Magnetization steps of spins 3/2 on a triangular cupola

All 9 sites have spin s = 3/2. H = Σ J Sᵢ·Sⱼ over 15 bonds:
J = 1 on 1–2, 1–6, 1–7, 2–3, 2–7, 3–4, 3–8, 4–5, 4–8, 5–6, 5–9, 6–9, 7–8, 7–9, 8–9
Bound the lowest energy E(S) of each total spin. With M the total Sᶻ, which M are provably the ground state's in H − hM?

Bounds on E(S) are rounded outwards (lower ones down, upper ones up), and the largest ε is rounded up. Gaps, steps and percentages come from the printed numbers.

The polarized state has E(27/2) = 15×2.25 = 33.75. A magnon Σ uᵢS⁻ᵢ lowers this by ε if εuᵢ = Σⱼ J sⱼ(uᵢ − uⱼ). Here Σⱼ J sⱼ is 4.5 on {1…6} and 6 on {7,8,9}, which leads to ε(ε − 9/2)(ε − 15/2)(ε³ − (33/2)ε² + 81ε − 891/8)² = 0. The largest ε is the top root of ε³ − (33/2)ε² + 81ε − 891/8, just under 8.5495 (2-fold). With each spin split into 2s spins 1/2, magnons are bosons whose hard cores and SᶻSᶻ repulsion (J > 0) only raise the energy, so E(27/2 − k) ≥ 33.75 − 8.5495k, and ε is the saturation field.

For S = 21/2, split H − 6.5M into solvable pieces, whose minima add up to a lower bound. S(A) sums the spins on the sites A, and a ⊗ b → c gives the sizes of two spins and of their sum. M′ is a piece's own M:
  S₁·S₆ − 3M′ is least at 3/2 ⊗ 3/2 → 2: −0.75 − 3×2 = −6.75; likewise S₂·S₃ and S₄·S₅
  0.5 S(1,2,7)² − 3.5M′ is least at spin 5/2: 0.5×8.75 − 3.5×(5/2) = −4.375; likewise S(3,4,8)² and S(5,6,9)²
  0.5 S(7,8,9)² − 3M′ is least at spin 5/2: 0.5×8.75 − 3×(5/2) = −3.125
The pieces' fields total 3.5 + 3 = 6.5 on every site. Subtract the squares' s(s+1) terms, 22.5. The sum is −3×6.75 − 3×4.375 − 3.125 − 22.5 = −59, so at M = S, E(S) ≥ −59 + 6.5S.

A moment bound minimizes ⟨H⟩ requiring only ⟨O†O⟩ ≥ 0 for spin polynomials O of a given degree (at degree 3, scalars and vectors on connected sites), and that S² acts as S(S+1) in the moments used. From degree 2 it also uses two facts about a sector's lowest state: ⟨[H, Sᵢ·Sⱼ×Sₖ]⟩ = 0, and ⟨[O, [H, O]]⟩ ≥ 0 for O = Σ c Sᵢ·Sⱼ. At S = 21/2 the sizes are 8 (<0.1 s), 132 (0.1 s) and 779 (0.7 s) moments. Certified bounds on E(S), with the pieces retuned for each S:
S | multiplets | magnons ≥ | pieces ≥ | degree 1 ≥ | degree 2 ≥ | degree 3 ≥ | trial ≤
25/2 | 8 | 25.200 | 24.750 | 15.468 | 24.999 | 25.197 | 25.201
23/2 | 36 | 16.651 | 16.750 | 8.177 | 17.096 | 17.330 | 17.495
21/2 | 120 | 8.101 | 9.250 | 1.468 | 9.943 | 10.239 | 10.415
19/2 | 321 | −0.448 | 2.750 | −4.657 | 3.447 | 3.794 | 4.189
17/2 | 720 | −8.998 | −3.750 | −10.198 | −2.428 | −2.040 | −1.531
15/2 | 1392 | −17.547 | −9.750 | −15.157 | −7.688 | −7.280 | −6.677
13/2 | 2352 | −26.097 | −14.250 | −19.532 | −12.332 | −11.923 | −11.186
11/2 | 3501 | −34.646 | −18.750 | −23.323 | −16.358 | −15.961 | −15.111
9/2 | 4600 | −43.196 | −23.250 | −26.532 | −19.764 | −19.377 | −18.589
7/2 | 5300 | −51.745 | −26.250 | −29.157 | −22.547 | −22.155 | −21.389
5/2 | 5256 | −60.295 | −28.750 | −31.198 | −24.704 | −24.282 | −23.587
3/2 | 4269 | −68.844 | −31.250 | −32.657 | −26.223 | −25.761 | −25.230
1/2 | 2400 | −77.394 | −32.250 | −33.532 | −27.097 | −26.589 | −26.085

Relative to the spectrum's width, about 33.75 + 26.085 = 59.835, the worst gaps to the trial energies are 86% for magnons (at S = 1/2), 10% for pieces (at S = 1/2), 16% for degree 1 (at S = 25/2), 2.1% for degree 2 (at S = 11/2) and 1.4% for degree 3 (at S = 11/2).

M = S is lowest wherever its trial energy − hS is below the lower bound − hS′ of every other spin S′. That proves these steps below saturation:
  M = 1/2 between h = 0 and −25.761 + 26.085 = 0.324
  M = 21/2 between h = 10.415 − 3.794 = 6.621 and 17.33 − 10.415 = 6.915
  M = 23/2 between h = 17.495 − 10.239 = 7.256 and 25.2 − 17.495 = 7.705
  M = 25/2 between h = 25.201 − 17.33 = 7.871 and 33.75 − 25.201 = 8.549
The widest of these, at 25/27 of the full M, spans 7.9% of the saturation field. The table leaves M = 3/2, 5/2, 7/2, 9/2, 11/2, 13/2, 15/2, 17/2 and 19/2 undecided.